The transverse-field Ising model on a polyhedron of 2 triangles and 4 quadrilaterals, at Γ = 0.5

With Pauli matrices on 7 sites, H = C − Γ Σ Xᵢ and C = Σ J ZᵢZⱼ over 11 bonds:
J = −1 on 1–2, 1–4, 1–6, 2–3, 2–6, 3–4, 3–7, 4–5, 5–6, 5–7, 6–7
Bound the lowest energy E₀.

Bounds are rounded outwards (lower ones down, upper ones up), and the values g(b) are rounded down before they are summed. Errors come from the printed bounds.

C is least, −11, in 2 configurations, such as all up. So −11 − 7×0.5 = −14.5 ≤ E₀ ≤ −11. Give each site half of its bonds' energy, of size at most ½Σ|J|. Xᵢ anticommutes with that, so E₀ ≥ −6×√(0.5² + 1.5²) − √(0.5² + 2²) ≥ −11.549.

No off-diagonal element is positive, so E₀ ≥ min Hψ/ψ over configurations, for any ψ > 0 (Barta). Take ψ = r^(C/2) with r = 0.52. If flipping site i raises C by 2bᵢ, then Hψ/ψ = Σ g(bᵢ) with g(b) = −b/2 − 0.5×0.52ᵇ, which is at least −2.037 at b = 4, −1.571 at 3, −1.136 at 2, −0.76 at 1, −0.5 at 0, −0.462 at −1, −0.85 at −2, −2.056 at −3, −4.839 at −4. The worst configuration at each value of C:
C | configurations | down spins of the worst | Hψ/ψ
−11 | 2 | {} | g(4) + 6g(3) ≥ −11.463
−5 | 12 | {3} | g(4) + 2g(3) + 3g(1) + g(−3) ≥ −9.515
−3 | 20 | {6} | 2g(3) + 4g(1) + g(−4) ≥ −11.021
−1 | 28 | {1…5} | g(3) + 3g(1) + 2g(−1) + g(−2) ≥ −5.625
1 | 32 | {1,3} | g(3) + g(2) + g(1) + 2g(−1) + 2g(−3) ≥ −8.503
3 | 20 | {3,6} | 3g(1) + 2g(−1) + g(−3) + g(−4) ≥ −10.099
5 | 10 | {3,4,6} | 6g(−1) + g(−4) ≥ −7.611
7 | 4 | {1,3,5} | g(0) + 2g(−1) + 4g(−3) ≥ −9.648
So Barta's bound is E₀ ≥ −11.463.

The eigenvector certifies −11.28211 ≤ E₀ ≤ −11.28210. It has mean X ≈ 0.16, and weight ≈ 0.95 on the 2 minima of C. Optimized Barta and Rayleigh bounds, with sizes counted after symmetry, and errors from that upper end relative to the 0.2821 that it gains below −11:
  log ψ ∝ C (1 parameter): −11.437 (55%) and −11.228 (19%)
  a weight per bond (4 parameters): −11.408 (45%) and −11.229 (19%)
  + ZᵢZⱼ at distance 2 (8 parameters): −11.295 (4.6%) and −11.269 (4.6%)
  + any function of each bᵢ (12 parameters): −11.2832 (0.39%) and −11.28126 (0.30%)
Minimizing ⟨H⟩ subject only to ⟨O†O⟩ ≥ 0 needs no enumeration. It gives −11.339 (20%; 27 moments) with O spanned by 1 and single Paulis, −11.339 (20%; 51 moments) with bond ZZ too and −11.2833 (0.43%; 256 moments, 0.1 s) with all bond strings.

The two simple lower bounds at other fields, each retuned:
Γ | anticommutation ≥ | r | Barta ≥ | E₀ ≤
0.25 | −11.14 | 0.43 | −11.13 | −11.07
1 | −13.06 | 0.636 | −12.71 | −12.14
3 | −23.74 | 0.842 | −23.26 | −22.11
10 | −70.87 | 0.9503 | −70.66 | −70.28